The first gap of a non-separable three-dimensional optical lattice, without searching the zone

An atom in the infinite continuum has H = −(∂x² + ∂y² + ∂z²) + V, of period 2π in each coordinate, with

V = −C₁ − 0.8 C₂ − 0.8 C₃ − 0.4 C₄ − 0.8 C₅ − 0.8 C₆
C₁ = cos x
C₂ = cos y
C₃ = cos z
C₄ = cos 2z
C₅ = cos x cos y cos z
C₆ = cos 2y cos z

All quantities are dimensionless, and Eₙ(k) is the nth Bloch level. Bound Δ = min E₂(k) − max E₁(k).

Bounds are rounded outwards (lower ones down, upper ones up). Percentages and bounds on Δ come from the printed numbers.

First compare with separable potentials. For factors in [−1, 1], a product falls short of 1 by at most the sum of their shortfalls, and is at most the mean of their squares. Both bounds are exact at the origin:

−2 + cos x + cos y + cos z ≤ C₅ ≤ 1/2 + (1/6) cos 2x + (1/6) cos 2y + (1/6) cos 2z
−1 + cos 2y + cos z ≤ C₆ ≤ 1/2 + (1/4) cos 4y + (1/4) cos 2z
V ≥ V₋ = −0.8 − cos x − (2/15) cos 2x − 0.8 cos y − (2/15) cos 2y − 0.2 cos 4y − 0.8 cos z − (11/15) cos 2z
V ≤ V₊ = 2.4 − 1.8 cos x − 1.6 cos y − 0.8 cos 2y − 2.4 cos z − 0.4 cos 2z

Their bands are sums of one-dimensional bands, whose edges are periodic or antiperiodic levels. Leaving out the constants:

axis | V₋: band 1 starts above | V₋: band 2 starts above | V₊: band 1 ends below
x | −0.405 | 0.626 | −0.915
y | −0.285 | 0.579 | −1.056
z | −0.434 | 0.623 | −1.527

So E₁ ≤ 2.4 − 0.915 − 1.056 − 1.527 = −1.098 and, exciting along y, E₂ ≥ −0.8 − 0.405 + 0.579 − 0.434 = −1.06. That proves Δ ≥ 0.038.

Next put walls at x, y, z = ±π. Every Bloch state is allowed by free (Neumann) walls, and every state within hard (Dirichlet) walls obeys any Bloch condition. So at all k, E₂ is at least the second free level N₂, and E₁ at most the first hard level D₁. The box's states separate by parity. Term by term, V ≥ v = −(1×1 + 0.8×1 + 0.8×1 + 0.4×1 + 0.8×1 + 0.8×1) = −4.6.

The factor cosⁿ(x/2) vanishes on the walls, and has ⟨−∂x²⟩ = n²/(8n − 4) and ⟨cos hx⟩ = n!²/[(n − h)!(n + h)!]. The product with n = 3, 4 and 3 has kinetic energy 9/20 + 4/7 + 9/20, and ⟨C₁⟩ = 3/4, ⟨C₂⟩ = 4/5, ⟨C₃⟩ = 3/4, ⟨C₄⟩ = 3/10, ⟨C₅⟩ = 9/20 and ⟨C₆⟩ = 3/10. So D₁ ≤ −1.238, which with the bound from V₋ gives Δ ≥ 0.178.

N₂ is the least of the second all-even free level and the other parities' lowest ones.

In large bases of sines and cosines, Ritz's method and a Schur complement, with V ≥ −4.6 on the omitted functions, give:

walls | first function | its energy | lowest level | second level
free | 1 | 0 | [−1.369, −1.368] | [0.302, 0.303]
free | sin(z/2) | 0.65 | [0.013, 0.014] | –
free | sin(y/2) | 0.65 | [−0.030, −0.029] | –
free | sin(x/2) | 0.75 | [−0.10341, −0.10340] | –
free | sin(y/2) sin(z/2) | 1.3 | [0.650, 0.651] | –
free | sin(x/2) sin(z/2) | 1.4 | [0.921, 0.922] | –
free | sin(x/2) sin(y/2) | 1.4 | [0.801, 0.802] | –
free | sin(x/2) sin(y/2) sin(z/2) | 2.15 | [1.665, 1.666] | –
hard | cos(x/2) cos(y/2) cos(z/2) | −0.65 | [−1.32987, −1.32986] | –

So N₂ ≥ −0.10341, from the sin(x/2) level, D₁ ≤ −1.32986, and Δ ≥ 1.22645. Conversely, E₂ ≤ −0.10340 at k = (1/2, 0, 0) and E₁ ≥ −1.32987 at (1/2, 1/2, 1/2), so Δ ≤ 1.22647. Reflected in the walls, a box's states are Bloch states, and here the walls lose nothing within the precision. Smaller bases, with at least one function for each level, fall short of that upper bound on Δ as follows.

kinetic energy up to | free functions | N₂ ≥ | D₁ ≤ | Δ ≥ | relative shortfall | time
1 | 11 | −3.56 | −0.64 | −2.92 | 338% | 30 ms
2.5 | 35 | −2.08 | −0.64 | −1.44 | 217% | 0.1 s
5 | 78 | −0.39 | −1.25 | 0.86 | 30% | 71 ms
10 | 184 | −0.109 | −1.323 | 1.214 | 1.0% | 0.1 s
20 | 471 | −0.10342 | −1.32977 | 1.22635 | 0.0098% | 0.1 s

Moving one pair of walls to 0 and 2π gives N₂ ≥ −1.355 and D₁ ≤ −0.041 for x; N₂ ≥ −1.355 and D₁ ≤ 0.081 for y; N₂ ≥ −1.357 and D₁ ≤ 0.116 for z. Each of these fails to separate the bands.